Blume–Emery–Griffiths model on the pyrochlore lattice, with J₁, J₂, K₁, h and D

The infinite pyrochlore lattice has sites (0,0,0), (1,1,0), (1,0,1), (0,1,1), repeated with periods (2,2,0), (2,0,2) and (0,2,2), with metric R² = x² + y² + z². Each site has a spin S = 0 or ±1, and H = Σ J SᵢSⱼ + Σ K Sᵢ²Sⱼ² + Σ D Sᵢ² − Σ h Sᵢ, counting each pair once, with couplings labelled by symmetry class.

class | R² | example | pairs per site
1 | 2 | (0,0,0) to (1,1,0) | 3
2 | 6 | (0,0,0) to (2,−1,1) | 6

Bound the ground-state energy per site, E₀, for (J₁, J₂, K₁, h, D) = (−4, 3, 4, 28, 6), (3, −1, 1, 16, 3), (3, −1, 3, 22, 7), (6, −1, 4, 9, 3), (−10, 7, 6, 32, 31), (−10, 9, −8, 59, 50) and (6, 6, −5, 37, −6).

With spatial averages M = ⟨S⟩, Q = ⟨S²⟩, C = ⟨SᵢSⱼ⟩ and X = ⟨Sᵢ²Sⱼ²⟩, the energy per site is E = 3J₁C₁ + 6J₂C₂ + 3K₁X₁ − hM + DQ. An inequality that holds in every state of a small cluster can be averaged over all the cluster's symmetry images. That makes it a linear constraint on these moments in any configuration, periodic or not. Below, a, b, c, … are the values on a cluster's sites, in order, and brackets give the classes of their pairs. Each step adds a constraint that the last optimum violates, and minimizes E again. The steps were picked from a wider search, with the final certificate known.

For (−4, 3, 4, 28, 6), E = −28M + 6Q − 12C₁ + 18C₂ + 12X₁. Term by term, E ≥ −58 at the moments (M, Q, C₁, C₂, X₁) = (1, 0, 1, −1, 0).
On the site a (0,0,0), the integer N = a has ⟨N⟩ = M and ⟨N²⟩ = Q, so N(N−1) ≥ 0 gives L₁ = −M + Q ≥ 0. It was −1 at the last optimum; now linear programming gives E ≥ −52 at (1, 1, 1, −1, 0).
On (0,0,0), (2,−1,1) [in class 2], (a+b−1)(a+b−2) ≥ 0 gives L₂ = 1 − 3M + Q + C₂ ≥ 0. It was −2; now E ≥ −100/3 at (1/3, 1, 1, −1, 0).
On the sites of L₂, (a+b)(a+b−1) ≥ 0 gives L₃ = −M + Q + C₂ ≥ 0. It was −1/3; now E ≥ −29 at (1/2, 1, 1, −1/2, 0).
On (0,0,0), (1,1,0) [in class 1], −ab + a²b² ≥ 0 in all 3² states, so L₄ = −C₁ + X₁ ≥ 0. It was −1; now E ≥ −17 at (1/2, 1, 1, −1/2, 1).
On the sites of L₂, −a − b + ab ≥ −1 in all 3² states, so L₅ = 1 − 2M + C₂ ≥ 0. It was −1/2; now E ≥ −12 at (0, 1, 1, −1, 1).
On the equilateral triangle a (2,2,0), b (1,0,1), c (3,1,2) [all pairs in class 2], (a+b+c−1)(a+b+c−2) ≥ 0 gives L₆ = 2 − 9M + 3Q + 6C₂ ≥ 0. It was −1; now E ≥ −28/3 at (1/3, 1, 1, −1/3, 1).
On (−1,−1,0), (0,0,0), (1,0,1) [ab, bc in class 1; ac in 2], −2a + b − 2c − b² − ab + 2ac − bc + a²b² + b²c² ≥ −2 in all 3³ states, so L₇ = 2 − 3M − Q − 2C₁ + 2C₂ + 2X₁ ≥ 0. It was −2/3; now E ≥ −26/3 at (2/3, 2/3, 1, 1/3, 1).
The certificate is E + 26/3 = 10L₄ + 2L₅ + (7/3)L₆ + L₇, in which no term is negative. From above, a search of periodic cells suggests S = 0 where z ≡ 0 mod 3; otherwise S = +1 (12-site cell). Per cell SᵢSⱼ sums to 16 over 36 and 24 over 72 pairs, and the moments are (2/3, 2/3, 4/9, 1/3, 4/9), so E₀ = −26/3.
Relative to the ordering energy (a uniformly random configuration’s energy minus this one’s), 28/3 + 26/3 = 18, the gap went 274%, 241%, 137%, 113%, 46%, 19%, 3.7%, 0, and dropping one constraint reopens it to 19% (L₄), 13% (L₆) or 3.7% (L₇). Dropping just L₅ costs nothing. The simpler choice of S = +1 where x ≡ 0 mod 2; otherwise S = 0 (4-site cell) has moments (1/2, 1/2, 1/6, 1/6, 1/6), so the certificate's nonzero terms are L₅ = 1/6 and L₇ = 1/3, and it lies 2·(1/6) + 1/3 = 2/3 above the lower bound.

For (3, −1, 1, 16, 3), E = −16M + 3Q + 9C₁ − 6C₂ + 3X₁. With L₁ to L₇, E ≥ −28 at (1, 1, −1, 1, 0).
On the sites of L₄, (a+b−1)(a+b−2) ≥ 0 gives L₈ = 1 − 3M + Q + C₁ ≥ 0. It was −2; now E ≥ −52/3 at (1/3, 1, −1, 1, 0).
On the sites of L₄, (a+b)(a+b−1) ≥ 0 gives L₉ = −M + Q + C₁ ≥ 0. It was −1/3; now E ≥ −31/2 at (1/2, 1, −1/2, 1, 0).
On the sites of L₄, −a² − b² + a²b² ≥ −1 in all 3² states, so L₁₀ = 1 − 2Q + X₁ ≥ 0. It was −1; now E ≥ −25/2 at (1/2, 1/2, 0, 1, 0).
On the sites of L₂, (b−a)(b−a−1) ≥ 0 gives L₁₁ = Q − C₂ ≥ 0. It was −1/2, but (1/2, 1, −1/2, 1, 1) still reaches −25/2.
On the sites of L₄, −a − b + a² + b² + ab − a²b² ≥ 0 in all 3² states, so L₁₂ = −2M + 2Q + C₁ − X₁ ≥ 0. It was −1/2; now E ≥ −19/2 at (1/2, 1/2, 0, 1/2, 0).
On (0,0,0), (1,1,0), (2,−1,1) [ab in 1; ac, bc in 2], (a+b−c)(a+b−c−1) ≥ 0 gives L₁₃ = −M + 3Q + 2C₁ − 4C₂ ≥ 0. It was −1; now E ≥ −8 at (1/2, 1/2, 0, 1/4, 0).
On the regular tetrahedron a (0,0,0), b (1,1,0), c (1,0,1), d (0,1,1) [all pairs in class 1], N = a+b+c+d has ⟨N⟩ = 4M and ⟨N²⟩ = 4Q + 12C₁, so (N−2)(N−3) ≥ 0 gives L₁₄ = 3 − 10M + 2Q + 6C₁ ≥ 0. It was −1; now E ≥ −15/2 at (3/4, 3/4, 1/2, 5/8, 1/2).
The certificate is E + 15/2 = (1/6)L₄ + (19/6)L₈ + (17/6)L₁₀ + (3/2)L₁₃ + (1/2)L₁₄. Take S = 0 at (0,0,0), (2,3,1), (3,1,2), (1,2,3); otherwise S = +1, with periods (4,0,0), (0,4,0), (0,0,4) (16-site cell). Per cell SᵢSⱼ sums to 24 over 48 and 60 over 96 pairs, which matches the optimum, so E₀ = −15/2.
Relative to the ordering energy, 10/3 + 15/2 = 65/6, the gap went 189%, 91%, 74%, 46%, 46%, 18%, 4.6%, 0, and dropping one constraint reopens it to 12% (L₁₀), 6.9% (L₁₃) or 4.6% (L₁₄). Dropping just L₄ or L₈ costs nothing. For general couplings the multipliers are (6J₁ + 21J₂ + 24K₁ − 2h + 4D)/6 on L₄, (7h − 30J₁ − 42J₂ − 30K₁ − 5D)/6 on L₈, (2h − 6J₁ − 21J₂ − 6K₁ − 4D)/6 on L₁₀, −3J₂/2 on L₁₃ and (6J₁ + 9J₂ + 6K₁ − h + D)/4 on L₁₄. Varying D alone, the proof holds for 11/4 ≤ D ≤ 34/5.

For (3, −1, 3, 22, 7), E = −22M + 7Q + 9C₁ − 6C₂ + 9X₁. With L₁ to L₁₄, E ≥ −139/20 at (2/5, 1/2, 0, 11/40, 0).
On (0,0,0), (1,1,0), (1,0,1) [all pairs in class 1], −a² − b² − c² + a²b² + a²c² + b²c² ≥ −1 in all 3³ states, so L₁₅ = 1 − 3Q + 3X₁ ≥ 0. It was −1/2; now E ≥ −13/2 at (1/2, 1/2, 1/6, 1/3, 1/6).
The certificate is E + 13/2 = (11/2)L₁ + 3L₄ + (3/2)L₁₃ + (3/2)L₁₄ + 2L₁₅. Take S = +1 where 2x + y ≡ 0, 3 mod 4; otherwise S = 0 (8-site cell). Per cell SᵢSⱼ sums to 4 over 24 and 16 over 48 pairs, which matches the optimum, so E₀ = −13/2.
Relative to the ordering energy, 26/3 + 13/2 = 91/6, the gap went 3.0%, 0, and dropping one constraint reopens it to 1.1% (L₄), 6.6% (L₁₃), 3.3% (L₁₄) or 3.0% (L₁₅). Dropping just L₁ costs nothing. As C₁ = 1/6 + 5L₁ − 4L₄ − (1/2)L₁₄ + (4/3)L₁₅, any configuration within ε of E₀ has 1/6 − (4/3)ε ≤ C₁ ≤ 1/6 + (10/11)ε.

For (6, −1, 4, 9, 3), E = −9M + 3Q + 18C₁ − 6C₂ + 12X₁. With L₁ to L₁₅, E ≥ −21/2 at (−2/3, 1/3, −1, −1/12, 0).
On the sites of L₄, ab + a²b² ≥ 0 in all 3² states, so L₁₆ = C₁ + X₁ ≥ 0. It was −1; now E ≥ −15/4 at (7/30, 2/3, −1/3, 11/40, 1/3).
On the sites of L₁₅, (a+b+c−1)(a+b+c−2) ≥ 0 gives L₁₇ = 2 − 9M + 3Q + 6C₁ ≥ 0. It was −1/10; now E ≥ −11/3 at (2/9, 2/3, −1/3, 5/18, 1/3).
On the regular tetrahedron a (0,0,0), b (1,1,0), c (1,0,1), d (0,1,1), add these lines, whose means follow the arrows:
  −(a + b + c + d) → −4M
  −(a² + b² + c² + d²) → −4Q
  ab + ac + ad + bc + bd + cd → 6C₁
  a²b² + a²c² + a²d² + b²c² + b²d² + c²d² → 6X₁
Over 3⁴ states the least sum is −2, so L₁₈ = 1 − 2M − 2Q + 3C₁ + 3X₁ ≥ 0. It was −7/9; now E ≥ −9/4 at (1/4, 1/4, 0, 1/8, 0).
The certificate is E + 9/4 = 3L₉ + (3/2)L₁₃ + (21/4)L₁₆ + (9/4)L₁₈. Take S = +1 at (0,0,0), (3,2,1), (1,3,2), (2,1,3); otherwise S = 0, with periods (4,0,0), (0,4,0), (0,0,4) (16-site cell). Per cell SᵢSⱼ sums to 0 over 48 and 12 over 96 pairs, which matches the optimum, so E₀ = −9/4.
Relative to the ordering energy, 22/3 + 9/4 = 115/12, the gap went 86%, 16%, 15%, 0, and dropping one constraint reopens it to 39% (L₁₃), 55% (L₁₆) or 15% (L₁₈). Dropping just L₉ costs nothing. For general couplings the multipliers are (6K₁ + h + D − 6J₁)/2 on L₁, 3J₁ + 3J₂ − 3K₁ on L₉, −3J₂/2 on L₁₃, (9J₂ + 12K₁ − 3h + 3D)/4 on L₁₆ and (h − 3J₂ − D)/4 on L₁₈. Varying h alone, the proof holds for 9 ≤ h ≤ 16.

For (−10, 7, 6, 32, 31), E = −32M + 31Q − 30C₁ + 42C₂ + 18X₁. With L₁ to L₁₈, E ≥ −91/4 at (−1/4, 3/4, 1, −1, 1).
On the sites of L₆, (a+b+c)(a+b+c−1) ≥ 0 gives L₁₉ = −M + Q + 2C₂ ≥ 0. It was −1; now E ≥ −37/3 at (1/3, 1/3, 1, 0, 1).
On the sites of L₇, (a−b+c)(a−b+c−1) ≥ 0 gives L₂₀ = −M + 3Q − 4C₁ + 2C₂ ≥ 0. It was −10/3; now E ≥ −7/3 at (1/3, 1/3, 1/6, 0, 1/6).
On a (4,0,0), b (1,1,0), c (2,2,0), d (1,0,1), e (3,1,2) [bc, bd in 1; ae, cd, ce, de in 2; ac, be in a further class 3, with R² = 8; ab, ad in a further class 4, with R² = 10], N = a−b+2c+d+2e has ⟨N⟩ = 5M and ⟨N²⟩ = 11Q − 6C₁ + 20C₂, so (N−1)(N−2) ≥ 0 gives L₂₁ = 2 − 15M + 11Q − 6C₁ + 20C₂ ≥ 0. It was −1/3; now E ≥ −2 at (2/7, 2/7, 1/7, 0, 1/7).
The certificate is E + 2 = 6L₁ + 18L₄ + (19/2)L₁₉ + (3/2)L₂₀ + L₂₁. Take S = +1 at (0,0,0), (1,1,0), (1,0,1), (0,1,1); otherwise S = 0, with periods (4,0,0), (0,4,0), (0,0,4) (16-site cell). Per cell SᵢSⱼ sums to 6 over 48 and 0 over 96 pairs, and the moments are (1/4, 1/4, 1/8, 0, 1/8), so −2 ≤ E₀ ≤ −7/4. The gap, 1/4, comes from L₂₁ = 1/4. The search did not close it.
Relative to the ordering energy, 86/3 + 7/4 = 365/12, the gap went 69%, 35%, 1.9%, 0.82%, and dropping one constraint widens it to 10% (L₄), 4.1% (L₁₉), 7.4% (L₂₀) or 1.9% (L₂₁). Dropping just L₁ costs nothing. The simpler choice of S = +1 where x + y + z ≡ 0 mod 4; otherwise S = 0 (4-site cell) has moments (1/4, 1/4, 0, 0, 0), so the certificate's nonzero terms are L₂₀ = 1/2 and L₂₁ = 1, and it lies (3/2)·(1/2) + 1 = 7/4 above the lower bound.

For (−10, 9, −8, 59, 50), E = −59M + 50Q − 30C₁ + 54C₂ − 24X₁. With L₁ to L₂₁, E ≥ −1525/54 at (23/54, 13/18, 11/27, −1/18, 1).
On (−1,−1,0), (0,0,0), (1,0,1), add:
  −(a + c) → −2M
  2b² + a² + c² → 4Q
  −(ab + bc) → −2C₁
  2ac → 2C₂
  −(a²b² + b²c²) → −2X₁
Over 3³ states the least sum is 0, so L₂₂ = −M + 2Q − C₁ + C₂ − X₁ ≥ 0. It was −4/9; now E ≥ −21 at (7/19, 1, 7/19, −5/19, 1).
On a (1,1,0), b (2,2,0), c (0,1,1), d (3,2,1), e (2,0,2), f (1,3,2), add:
  −(a + b + c + d) − 2(e + f) → −8M
  3(a² + b²) + 2(c² + d²) → 10Q
  −2(ab + ac + bd) → −6C₁
  3(ad + bc) + 2(ae + bf + cf + de) → 14C₂
  −a²b² − 2(a²c² + b²d²) → −5X₁
  2ef − 2cd → 0, in class 4
Over 3⁶ states the least sum is −3, so L₂₃ = 3 − 8M + 10Q − 6C₁ + 14C₂ − 5X₁ ≥ 0. It was −16/19; now E ≥ −421/21 at (3/7, 19/21, 3/7, −1/7, 17/21).
On a (1,1,0), b (2,2,0), c (1,0,1), d (3,2,1), e (2,0,2), add:
  −(d + e) − 2a → −4M
  2a² + b² + c² + d² + e² → 6Q
  −(bd + ce) − 2(ab + ac) → −6C₁
  2(ad + ae) + bc → 5C₂
  −(b²d² + c²e²) → −2X₁
Over 3⁵ states the least sum is −1, so L₂₄ = 1 − 4M + 6Q − 6C₁ + 5C₂ − 2X₁ ≥ 0. It was −4/21; now E ≥ −139/7 at (3/7, 1, 3/7, −1/7, 1).
The certificate is E + 139/7 = (99/7)L₅ + (9/14)L₁₀ + (111/7)L₂₂ + (19/14)L₂₃ + L₂₄. Take S = −1 at (0,0,0), (3,3,0), (3,0,3), (0,3,3); otherwise S = +1, with periods (4,0,0), (0,4,0), (0,0,4) (16-site cell). Per cell SᵢSⱼ sums to 24 over 48 and 0 over 96 pairs, and the moments are (1/2, 1, 1/2, 0, 1), so −139/7 ≤ E₀ ≤ −37/2. The gap, (19/14)·1 = 19/14, comes from L₂₃ = 1. The search did not close it.
Relative to the ordering energy, 68/3 + 37/2 = 247/6, the gap went 24%, 6.1%, 3.8%, 3.3%, and dropping one constraint widens it to 5.4% (L₅), 8.8% (L₂₂), 6.1% (L₂₃) or 3.8% (L₂₄). Dropping just L₁₀ costs nothing. The simpler choice of S = −1 where z ≡ 0 mod 3; otherwise S = +1 (12-site cell) has moments (1/3, 1, 1/9, −1/3, 1), so the certificate's nonzero terms are L₂₂ = 2/9 and L₂₄ = 4/3, and it lies (111/7)·(2/9) + 4/3 = 34/7 above the lower bound.

For (6, 6, −5, 37, −6), E = −37M − 6Q + 18C₁ + 36C₂ − 15X₁. With L₁ to L₂₄, E ≥ −313/6 at (1/6, 1, −5/9, −5/12, 1).
On the sites of L₁₅, (a+b+c)(a+b+c−1) ≥ 0 gives L₂₅ = −M + Q + 2C₁ ≥ 0. It was −5/18; now E ≥ −356/7 at (2/7, 1, −5/14, −5/14, 1).
On the tetrahedron a (−1,−1,0), b (0,0,0), c (1,0,1), d (0,1,1) [ab, bc, bd, cd in 1; ac, ad in 2], N = a+b+c+d has ⟨N⟩ = 4M and ⟨N²⟩ = 4Q + 8C₁ + 4C₂, so (N−1)(N−2) ≥ 0 gives L₂₆ = 1 − 6M + 2Q + 4C₁ + 2C₂ ≥ 0. It was −6/7; now E ≥ −48 at (0, 1, −1/2, −1/2, 1).
On the sites of L₆, ab + ac + bc ≥ −1 in all 3³ states, so L₂₇ = 1 + 3C₂ ≥ 0. It was −1/2; now E ≥ −281/6 at (1/3, 1, −1/12, −1/3, 1).
On a (3,0,−1), b (2,1,−1), c (0,0,0), d (1,1,0), e (2,2,0), f (2,−1,1), g (1,0,1), add:
  −(a + f) − 2(b + c + d + e + g) → −12M
  2d² + c² + e² → 4Q
  bd + be + cd + cg + de + dg → 6C₁
  ad + ae + af + bc + bg + cf + df + eg → 8C₂
  −(c²d² + d²e²) → −2X₁
Over 3⁷ states the least sum is −4, so L₂₈ = 2 − 6M + 2Q + 3C₁ + 4C₂ − X₁ ≥ 0. It was −7/12; now E ≥ −130/3 at (1/3, 1, 1/9, −1/3, 1).
The certificate is E + 130/3 = (1/2)L₅ + (23/6)L₂₇ + 6L₂₈ + 18(1 − Q) + 9(1 − X₁). Take S = −1 where z ≡ 0 mod 3; otherwise S = +1 (12-site cell). Per cell SᵢSⱼ sums to 4 over 36 and −24 over 72 pairs, which matches the optimum, so E₀ = −130/3.
Relative to the ordering energy, −32/3 + 130/3 = 98/3, the gap went 27%, 23%, 14%, 11%, 0, and dropping one constraint reopens it to 8.2% (L₂₇) or 11% (L₂₈). Dropping just L₅ costs nothing. As C₁ = 1/9 − L₅ − (1/9)L₂₇ + (1/3)L₂₈ + (2/3)(1 − Q) − (1/3)(1 − X₁), any configuration within ε of E₀ has 1/9 − 2ε ≤ C₁ ≤ 1/9 + (1/18)ε.

The searches whose results were kept took 1 s.